Replacing the long-range repulsion in benzocyclobutadiene by a short-range lower bound

The molecule is C₈H₆, with the SMILES C1=Cc2ccccc21. Its eight carbons, numbered in that order, have one π orbital each, and the nine bonds are 1–2–…–8, 1–8 and 3–8. The Hamiltonian is H = −t Σ hᵢⱼ + U Σ nᵢ↑nᵢ↓ + Σ Vᵢⱼ(nᵢ − 1)(nⱼ − 1), where hᵢⱼ = Σσ (c†ᵢσ cⱼσ + h.c.) hops along a bond. Here t = 2.4 eV and U = 11.26 eV. The geometry is idealized as flat, with bonds of 1.4 Å and regular rings. The last sum has each pair of atoms once. At r Å apart, Vᵢⱼ is Ohno's form U/√(1 + (Ur/14.4)²) rounded to 0.01 eV, which at the shortest distances gives 7.59 eV at 1.40 Å, 6.11 eV at 1.98 Å and 5.25 eV at 2.425 Å.

E₀ is the lowest energy of this finite Pariser–Parr–Pople model with eight π electrons. How much of the repulsion can a short-range model keep, while staying below it as an operator?

Bounds are rounded outwards (lower ones down, upper ones up), and the uniform repulsion W is rounded down. Errors come from the printed numbers.

Up to one-body terms the repulsion is ½Σᵢⱼ Vᵢⱼnᵢnⱼ, with Vᵢᵢ = U. Its rows for inequivalent atoms are:
atom 1: 11.26, 7.59, 6.11, 4.01, 3.37, 3.57, 4.81, 7.59
atom 3: 6.11, 7.59, 11.26, 7.59, 5.25, 4.68, 5.25, 7.59
atom 4: 4.01, 4.81, 7.59, 11.26, 7.59, 5.25, 4.68, 5.25
atom 5: 3.37, 3.57, 5.25, 7.59, 11.26, 7.59, 5.25, 4.68

Put xᵢ = nᵢ − 1, so that Σxᵢ = 0; all eigenvalues below are on such neutral vectors. If V − W is positive semidefinite on them, dropping ½x·(V − W)x can only lower the energy. This is Onsager's argument, and it leaves the repulsion W and a one-body potential. The simpler model's ground state, tried in the full H, also gives an upper bound. A uniform on-site W can be as large as V's least eigenvalue, 1.679 eV, whose charge pattern is (0.27, −0.27, 0.51, −0.32, 0.26, −0.26, 0.32, −0.51). With W = 1.67 eV, the dropped term's mean in H's numerical ground state is spread over V's eigenvectors as follows.

eigenvalue v | ⟨x²⟩ along it | ½(v − 1.67)⟨x²⟩
1.679 | 0.8183 | 0.004
2.489 | 0.5881 | 0.241
2.830 | 0.5161 | 0.299
4.171 | 0.5200 | 0.650
5.413 | 0.1988 | 0.372
9.251 | 0.2188 | 0.829
13.590 | 0.1226 | 0.731

A small semidefinite program then chooses, for each of three ranges, a W that is positive semidefinite on neutral vectors and makes that mean nearly least, and V − W ⪰ 0 is checked exactly after rounding. The table has one entry of each symmetry class where some W isn't 0.

atom or pair | V | W on-site | W up to one bond | W up to two bonds
1 | 11.26 | 2.68 | 5.59 | 7.73
3 | 11.26 | 0.58 | 3.66 | 5.36
4 | 11.26 | 2.61 | 5.00 | 6.50
5 | 11.26 | 1.72 | 4.89 | 7.61
1–2 | 7.59 | 0 | 2.38 | 4.27
1–8 | 7.59 | 0 | 1.13 | 2.92
3–4 | 7.59 | 0 | 1.46 | 2.28
3–8 | 7.59 | 0 | 0.73 | 1.71
4–5 | 7.59 | 0 | 1.75 | 3.42
5–6 | 7.59 | 0 | 1.69 | 4.17
1–3 | 6.11 | 0 | 0 | 1.48
1–7 | 4.81 | 0 | 0 | 0.69
3–5 | 5.25 | 0 | 0 | 0.53
3–7 | 5.25 | 0 | 0 | −0.03
4–6 | 5.25 | 0 | 0 | 1.19

Each interacting model's energy is certified by Cholesky factorization in every spin sector, in about 3.2 s. The best determinant found, which breaks spin symmetry with |n↑ − n↓| up to 0.52, gives −16.882 eV, which is 1.202 eV above the last row's upper bound. Errors are measured from that bound, as shares of this correlation energy.

W | largest eigenvalue of V − W | dropped term's mean in H's state | Σ⟨nᵢ↑nᵢ↓⟩ in the simpler model | E₀ ≥ | E₀ ≤ | lower bound's error
none (Hartree) | 13.59 | 5.617 | 2.00 | −24.915 | −16.633 | 568%
uniform on-site | 11.92 | 3.126 | 1.76 | −21.772 | −17.333 | 307%
on-site | 11.54 | 2.851 | 1.72 | −21.438 | −17.410 | 279%
up to one bond | 6.02 | 0.962 | 1.59 | −19.124 | −17.998 | 87%
up to two bonds | 0.49 | 0.134 | 1.51 | −18.222 | −18.082 | 11%
all of V | 0.00 | 0.000 | 1.49 | −18.085 | −18.084 | –

Cutting V off in the fluctuations x, while keeping the one-body potential, isn't safe. Taking U alone or U and the bonds' Vᵢⱼ as W leaves least eigenvalues of −9.58 and −10.35 eV in V − W, and gives energies of about −10.573 and −29.821 eV, the first of which is above E₀.